Ground-state phase diagram of the hard-core lattice gas on the stuffed kagome lattice

The infinite stuffed kagome lattice consists of the integer points (x, y), of type A where x and y are both even and B elsewhere, with metric R² = x² + xy + y². Each site has an occupation n = 0 or 1, and H = Σ V nᵢnⱼ − Σ μ nᵢ, counting each pair once, with couplings labelled by symmetry class. No two particles may form a pair of class 1, 1′, 2 or 2′.

class | R² | example | pairs per site
1 | 1 | (0,0) to (1,0), A–B | 3/2
1′ | 1 | (1,0) to (0,1), B–B | 3/2
2 | 3 | (0,0) to (1,1), A–B | 3/2
2′ | 3 | (−1,0) to (0,1), B–B | 3/2
3 | 4 | (0,1) to (2,1), B–B, ends share no class-1 neighbours | 3/2
3′ | 4 | (0,0) to (2,0), A–A | 3/4

Bound the ground-state energy per site, E₀, for all real V₃, V₃′, μ_A and μ_B.

With spatial averages θ = ⟨n⟩ and P = ⟨nᵢnⱼ⟩, the energy per site is E = −(1/4)μ_A θ_A − (3/4)μ_B θ_B + (3/2)V₃P₃ + (3/4)V₃′P₃′. An inequality that holds in every state of a small cluster can be averaged over all the cluster's symmetry images. That makes it a linear constraint on these moments in any configuration, periodic or not. Below, a, b, c, … are the values on a cluster's sites, in order, and brackets give the classes of their pairs.

On the pair a (0,1), b (2,1) [types BB; in class 3], L₁ = ⟨b(1−a)⟩ = θ_B − P₃ ≥ 0.
On (0,0), (2,0) [types AA; in class 3′], L₂ = ⟨b(1−a)⟩ = θ_A − P₃′ ≥ 0.
On the 6-site cluster a (0,0), b (1,0), c (2,0), d (0,1), e (1,1), f (0,2) [types ABABBA; ab, ad, ae, bc, bd, be, bf, cd, ce, de, df, ef excluded; ac, af, cf in class 3′], the integer N = a+b+c+d+e+f has ⟨N⟩ = 3θ_A + 3θ_B and ⟨N²⟩ = 3θ_A + 3θ_B + 6P₃′, so (N−1)(N−2) ≥ 0 gives L₃ = 1 − 3θ_A − 3θ_B + 3P₃′ ≥ 0.
On the centred hexagon a (1,0), b (2,0), c (0,1), d (1,1), e (2,1), f (0,2), g (1,2) [types BABBBAB; ab, ac, ad, ae, af, bc, bd, be, bg, cd, cf, cg, de, df, dg, ef, eg, fg excluded; ag, ce in 3; bf in 3′], N = a+b+c+d+e+f+g has ⟨N⟩ = 2θ_A + 5θ_B and ⟨N²⟩ = 2θ_A + 5θ_B + 4P₃ + 2P₃′, so (N−1)(N−2) ≥ 0 gives L₄ = 1 − 2θ_A − 5θ_B + 2P₃ + P₃′ ≥ 0.
On a (0,−1), b (1,−1), c (2,−1), d (−1,0), e (0,0), f (1,0), g (2,0), k (−1,1), l (0,1), m (1,1), o (−1,2), p (0,2) [types BBBBABABBBBA], add these lines, whose means follow the arrows:
  −3(g + p) − 4e → −10θ_A
  −(b + k) − 2(c + o) − 4(f + l + m) → −18θ_B
  2(cl + fo) + bm + km → 6P₃
  3(eg + ep + gp) → 9P₃′
  cp + go − (ag + dp) → 0, in a further class 4, with R² = 7
  ao + cd − (bo + ck) → 0, in a further class 4′, with R² = 7
Over 52 allowed states the least sum is −4, so L₅ = 4 − 10θ_A − 18θ_B + 6P₃ + 9P₃′ ≥ 0.
On a (1,−2), b (2,−2), c (−1,−1), d (0,−1), e (1,−1), f (2,−1), g (3,−1), k (−1,0), l (0,0), m (1,0), o (2,0), p (−2,1), r (−1,1), s (0,1), t (1,1), u (2,1), v (−1,2), w (0,2) [types BABBBBBBABABBBBBBA], add:
  −(b + w) − 2o − 8l → −12θ_A
  −2(c + g + p + u) − 4(a + d + f + k + r + t + v) − 6(e + m + s) → −54θ_B
  4(am + et + fs + mv) + 2(ak + ce + cr + df + dp + eg + kv + ps + rt + su) → 36P₃
  bl + lw → 2P₃′
  bs + ew − (bt + fw) → 0, in class 4
  2(ag + eu + gs + uv) − 2(cm + cs + ep + mp) → 0, in class 4′
Over 292 allowed states the least sum is −10, so L₆ = 5 − 6θ_A − 27θ_B + 18P₃ + P₃′ ≥ 0.

These, with the obvious P₃ ≥ 0 and P₃′ ≥ 0, enclose a polytope with 11 vertices. As E is linear, its least value at a vertex bounds E₀ from below.

vertex | k with Lₖ = 0 | θ_A | θ_B | P₃ | P₃′ | E
I | 1, 2, 4, 6 | 1 | 0 | 0 | 1 | (3V₃′ − μ_A)/4
II | 1, 2, 3, 4, 5 | 0 | 1/3 | 1/3 | 0 | (2V₃ − μ_B)/4
III | 1, 2 | 0 | 0 | 0 | 0 | 0
IV | 1, 3, 4 | 2/3 | 0 | 0 | 1/3 | (3V₃′ − 2μ_A)/12
V | 1, 3 | 1/3 | 0 | 0 | 0 | −μ_A/12
VI | 2, 4, 6 | 0 | 2/9 | 1/18 | 0 | (V₃ − 2μ_B)/12
VII | 3, 5 | 1/4 | 1/12 | 0 | 0 | (−μ_A − μ_B)/16
VIII | 3, 4, 5 | 2/5 | 1/15 | 0 | 2/15 | (2V₃′ − 2μ_A − μ_B)/20
IX | 4, 5 | 1/7 | 1/7 | 0 | 0 | (−μ_A − 3μ_B)/28
X | 2, 6 | 0 | 5/27 | 0 | 0 | −5μ_B/36
XI | 4, 6 | 1/12 | 1/6 | 0 | 0 | (−μ_A − 6μ_B)/48

Periodic structures realize these:
I: particles on type A and vacancies on type B.
II: particles only at (1,0), with periods (2,0), (0,2) (4-site cell).
III: the empty lattice.
IV: particles only at (0,0), (2,0), with periods (2,2), (−2,4) (12-site √3×√3 cell).
V: particles only at (0,0), with periods (2,2), (−2,4) (12-site √3×√3 cell).
VI: particles only where 3x + 2y ≡ 1 mod 6 (12-site cell).
VII: particles only where 3x + y ≡ 0 mod 8 (16-site cell).
VIII: particles only at (0,0), (2,0), (1,5), with periods (2,2), (−4,6) (20-site cell).
IX: particles only where 2x − y ≡ 0 mod 7 (28-site √7×√7 cell).
X: particles only at (0,1), (3,1), (−1,4), (1,4), (3,4), with periods (6,0), (0,6) (36-site 3×3 cell).
XI: particles only at (3,−1), (0,0), (6,1), (1,2), (3,2), (−2,3), (1,5), with periods (4,4), (−4,8) (48-site 2√3×2√3 cell).

As all 11 are realized, the bound is always exact. A realized vertex is a ground state wherever no adjacent vertex (in brackets) is lower, for example:
IX: 14V₃ + μ_A ≥ 4μ_B (II), 5μ_B ≥ 3μ_A (VII), 14V₃′ + 8μ_B ≥ 9μ_A (VIII), 5μ_A ≥ 6μ_B (XI).
X: 27V₃′ + 5μ_B ≥ 9μ_A (I), μ_B ≥ 0 (III), 3V₃ ≥ μ_B (VI), 2μ_B ≥ 3μ_A (XI).
XI: 36V₃′ + 6μ_B ≥ 11μ_A (I), 4V₃ + μ_A ≥ 2μ_B (VI), 6μ_B ≥ 5μ_A (IX), 3μ_A ≥ 2μ_B (X).

The last table starts from the box in which each moment has its own range, and admits the Lₖ by cluster size. It counts the region's vertices and those that a structure realizes. The searches whose results were kept took 0.3 s, with candidate clusters and inequalities already listed.

inequalities | vertices | realized | relative volume
none | 16 | 2 | 771
up to 2 sites | 9 | 2 | 193
up to 6 sites | 8 | 4 | 4.36
up to 7 sites | 7 | 5 | 1.004
up to 12 sites | 9 | 8 | 1.002
up to 18 sites | 11 | 11 | 1.000